Weighted Anderson clusters for a spin-(3/2, ½, ½, ½) Heisenberg strip with four sites, two triangles and one pendant spin per cell

Each cell n ∈ ℤ has spins aₙ, bₙ, cₙ and dₙ of lengths 3/2, ½, ½ and ½ (ħ = 1), and

H = Σₙ [2 (aₙ·bₙ + aₙ·cₙ + aₙ·dₙ + cₙ·aₙ₊₁ + dₙ·aₙ₊₁) + cₙ·dₙ].

Bound the ground-state energy per cell, e, by sharing each coupling among its copies in a finite cluster, equally and then optimally.

Gaps come from the printed, rounded bounds.

If the translates of K add up to H, then e is at least K's lowest level. All bounds are verified and rounded outwards. On the consecutive sites d₁, a₂, b₂, c₂, d₂, a₃ (written d₁…a₃), equal shares give

K = 2 (a₂·b₂ + a₂·c₂ + a₂·d₂ + c₂·a₃) + d₁·a₂ + d₂·a₃ + c₂·d₂.

The lowest sectors of K begin at −7.621 for total spin 0 (6 multiplets), −10.157 for 1 (14), −8.870 for 2 (15) and −5.582 for 3 (11). So e ≥ −10.157.

The lowest multiplet has ⟨d₁·a₂⟩ = −1.12 and ⟨d₂·a₃⟩ = −0.85. To first order, moving part of a positive coupling to a copy with a higher mean raises the level. Optimizing and rounding gives

K = 2 a₂·b₂ + 2 a₂·c₂ + 2 a₂·d₂ + 2 c₂·a₃ + 0.25 d₁·a₂ + 1.75 d₂·a₃ + c₂·d₂.

The lowest sectors of K begin at −7.751 for total spin 0, −10.0554 for 1, −9.697 for 2 and −6.315 for 3. So e ≥ −10.056.

Matrix-product states of bond dimension χ give e ≤ −8.751 (χ = 2), −9.390 (χ = 4), −9.507 (χ = 8), −9.534 (χ = 16) and −9.537 (χ = 32 to 48). For 10 of the 20 clusters tried, picked by their results, the table has the lower bound with equal shares, that level's total spin, and the bound with optimized shares. A gap is the distance to −9.537 as a fraction of |e| ≈ 9.537.

cluster | spins | states | equal shares | total spin | gap | optimized | gap | time
a₁…a₂ | 5 | 128 | −10.070 | 3/2 | 5.6% | −10.070 | 5.6% | 0.01 s
a₁…b₂ | 6 | 256 | −10.007 | 1 | 4.9% | −10.007 | 4.9% | 0.02 s
c₁…a₃ | 7 | 512 | −10.027 | ½ | 5.1% | −10.007 | 4.9% | 0.03 s
b₁…a₃ | 8 | 1024 | −10.027 | degenerate | 5.1% | −10.007 | 4.9% | 0.03 s
b₁…b₃ | 9 | 2048 | −10.137 | ½ | 6.3% | −10.007 | 4.9% | 0.07 s
c₁…c₃ | 9 | 2048 | −10.153 | ½ | 6.5% | −9.904 | 3.8% | 0.09 s
d₁…d₃ | 9 | 2048 | −10.153 | ½ | 6.5% | −9.904 | 3.8% | 0.09 s
a₁…a₃ | 9 | 4096 | −9.838 | 3/2 | 3.2% | −9.734 | 2.1% | 0.2 s
a₁…b₃ | 10 | 8192 | −9.820 | 1 | 3.0% | −9.723 | 2.0% | 0.2 s
c₁…a₄ | 11 | 16384 | −9.823 | ½ | 3.0% | −9.722 | 1.9% | 0.8 s

So −9.722 ≤ e ≤ −9.537. The lower bound comes from the row c₁…a₄, whose shares are listed below. The cluster b₁…b₃, which cuts a₁·b₁, a₁·c₁, a₁·d₁ on the left and a₃·c₃, a₃·d₃ on the right, leaves an optimized gap of 0.470, which is 2.4 times the 0.197 of a₁…a₃, which cuts c₀·a₁, d₀·a₁ on the left and a₃·b₃, a₃·c₃, a₃·d₃ on the right. On c₁…c₃ optimizing gains 0.249. With the rest kept equal, reweighting aₙ·bₙ, aₙ·cₙ, cₙ·aₙ₊₁ and dₙ·aₙ₊₁ alone recovers over 99.9% of the unrounded gain; cₙ·dₙ alone, 6% (separate gains need not add up).

On c₁…a₄, the rounded shares below, listed from left to right, prove e ≥ −9.722. At the optimum, some state of the lowest level gives all copies of a term one mean. The means are uncertified.

term | copies' means at equal shares | new shares | common mean at the optimum | trial state
aₙ·bₙ | −1.14, −1.17 | 0.51, 1.49 | −1.169 | −1.170
aₙ·cₙ | −0.97, −0.97 | 0.94, 1.06 | −0.954 | −0.931
aₙ·dₙ | −0.97, −0.97 | 0.94, 1.06 | −0.954 | −0.931
cₙ·aₙ₊₁ | −1.04, −0.87, −0.99 | 0.17, 1.3, 0.53 | −0.954 | −0.931
dₙ·aₙ₊₁ | −1.04, −0.87, −0.99 | 0.17, 1.3, 0.53 | −0.954 | −0.931
cₙ·dₙ | 0.25, 0.25, 0.25 | 0.21, 3.26, −2.47 | 0.250 | 0.250

Periodic rings have the uncertified energies per cell −10.0060 for 2 cells (below [−9.722, −9.537]) and −9.7161 for 3 (inside).

With coupling J on cₙ·dₙ, the cluster d₁…a₃ has these rounded best shares. The upper bounds use χ ≤ 16.

J | equal-share bound | shares of dₙ·aₙ₊₁ | e ≥ | e ≤
0.25 | −10.339 | 0.25, 1.75 | −10.243 | −9.721
0.5 | −10.278 | 0.25, 1.75 | −10.181 | −9.659
1.5 | −10.037 | 0.25, 1.75 | −9.931 | −9.409
2 | −9.918 | 0.25, 1.75 | −9.806 | −9.284